An electron in a layer with a Coulomb-like wall potential and a magnetic field: local-energy bounds

In effective atomic units, H = −½ d²/dz² + 1/z + 18(z − 0.5)² acts in the 1D continuum region 0 < z < 1, with ψ = 0 on both walls. A magnetic field B = 6 lies in the plane of the walls, and the momentum along them centres its parabola at z = 0.5. Bound E, the second level, from both sides.

Bounds, including intermediate ones, are rounded outwards (lower ones down, upper ones up). Gaps and shortfalls come from the printed numbers.

Since 1/z + 4.5 − 18z + 18z² ≥ 1.83, and the second level without it is at least 19.73, E ≥ 21.56.

Put z = x and write ψ = f(x). On 0 < x < 1,
  Hf = [−x f″ + (2 + 9x − 36x² + 36x³)f]/(2x).
The boundary conditions are f(0) = 0 and f(1) = 0. Any such f with one simple node and a bounded local energy e = Hf/f is the second eigenfunction of H − e, with eigenvalue 0, so E lies between the extremes of e. The node is put at x = 1/2. For e to stay finite, f needs f″(0) = 2f′(0), f″(1) = 0 and f″(1/2) = 0.

The simplest choice is f = 9x + 9x² − 129x³ + 193x⁴ − 90x⁵ + 8x⁶ = x(1 − x)(1 − 2x)(9 + 36x − 39x² + 4x³). Then e = (873 − 198x − 1315x² + 2736x³ − 1548x⁴ + 144x⁵)/(18 + 72x − 78x² + 8x³), which is least near x = 0.55 and greatest at x = 0, so 19.4 ≤ E ≤ 48.5.

Degree 7 allows:
  f = x(1 − x)(1 − 2x)(9 + 36x + 15x² − 104x³ + 54x⁴) = 9x + 9x² − 75x³ − 77x⁴ + 396x⁵ − 370x⁶ + 108x⁷,
  f′ = 9 + 18x − 225x² − 308x³ + 1980x⁴ − 2220x⁵ + 756x⁶,
  f″ = 18 − 450x − 924x² + 7920x³ − 11100x⁴ + 4536x⁵,
  2x·Hf = 549x² + 531x³ − 8749x⁴ + 14223x⁵ − 1640x⁶ − 20142x⁷ + 28548x⁸ − 17208x⁹ + 3888x¹⁰,
  e = (549 + 2178x − 3313x² − 72x³ + 4770x⁴ − 5688x⁵ + 1944x⁶)/(18 + 72x + 30x² − 208x³ + 108x⁴).
Expand both polynomials in x^j(1 − x)^(6 − j):
j | numerator | denominator | ratio
0 | 549 | 18 | 30.5
1 | 5472 | 180 | 30.4
2 | 15812 | 660 | 24.0
3 | 19436 | 992 | 19.6
4 | 14691 | 654 | 22.5
5 | 4568 | 180 | 25.4
6 | 368 | 20 | 18.4
The denominators are positive, so f has no other zero and e is a weighted mean of the ratios. Rows 6 and 0 prove 18.4 ≤ E ≤ 30.5.

The next level is Δ ≈ 25.3 higher. Polynomials that share a numerical solution's node, near x = 0.5192, are fitted to flatten e about its energy. Checked exactly, they give:
degree | lower | upper | gap/Δ | seconds
8 | 22.6 | 25.3 | 0.11 | 0.01
10 | 23.87 | 24.14 | 0.011 | 0.02
12 | 24.014 | 24.028 | 5.5e-4 | 0.03
14 | 24.02152 | 24.02207 | 2.2e-5 | 0.05
17 | 24.0218030 | 24.0218046 | 6.3e-8 | 0.05

At E ≈ 24.02 the eigenfunction's series begins x + x² − 6.17x³ − 7.28x⁴ + 11.3x⁵, and f/9 begins x + x² − 8.33x³ − 8.56x⁴ + 44x⁵. The printed f of degree 7 has ⟨z⟩ ≈ 0.5038, against 0.5018 for the eigenfunction (both uncertified). Its bounds are 0.48 Δ apart, while its mean energy is only 6.5e-4 Δ above E (from unrounded values). With the node held at 1/2, the fit of degree 17 gives only 21.6 ≤ E ≤ 26.4, a gap of 0.19 Δ. The comparison bound falls short of the best upper bound by 0.097 Δ (potential's minimum).

Local-energy bounds on the same level with ∂ψ/∂z = −σψ at z = 1:
σ | lower | upper
0 | 15.278 | 15.279
1 | 16.301 | 16.302
10 | 20.859 | 20.860
∞ (ψ = 0) | 24.021 | 24.022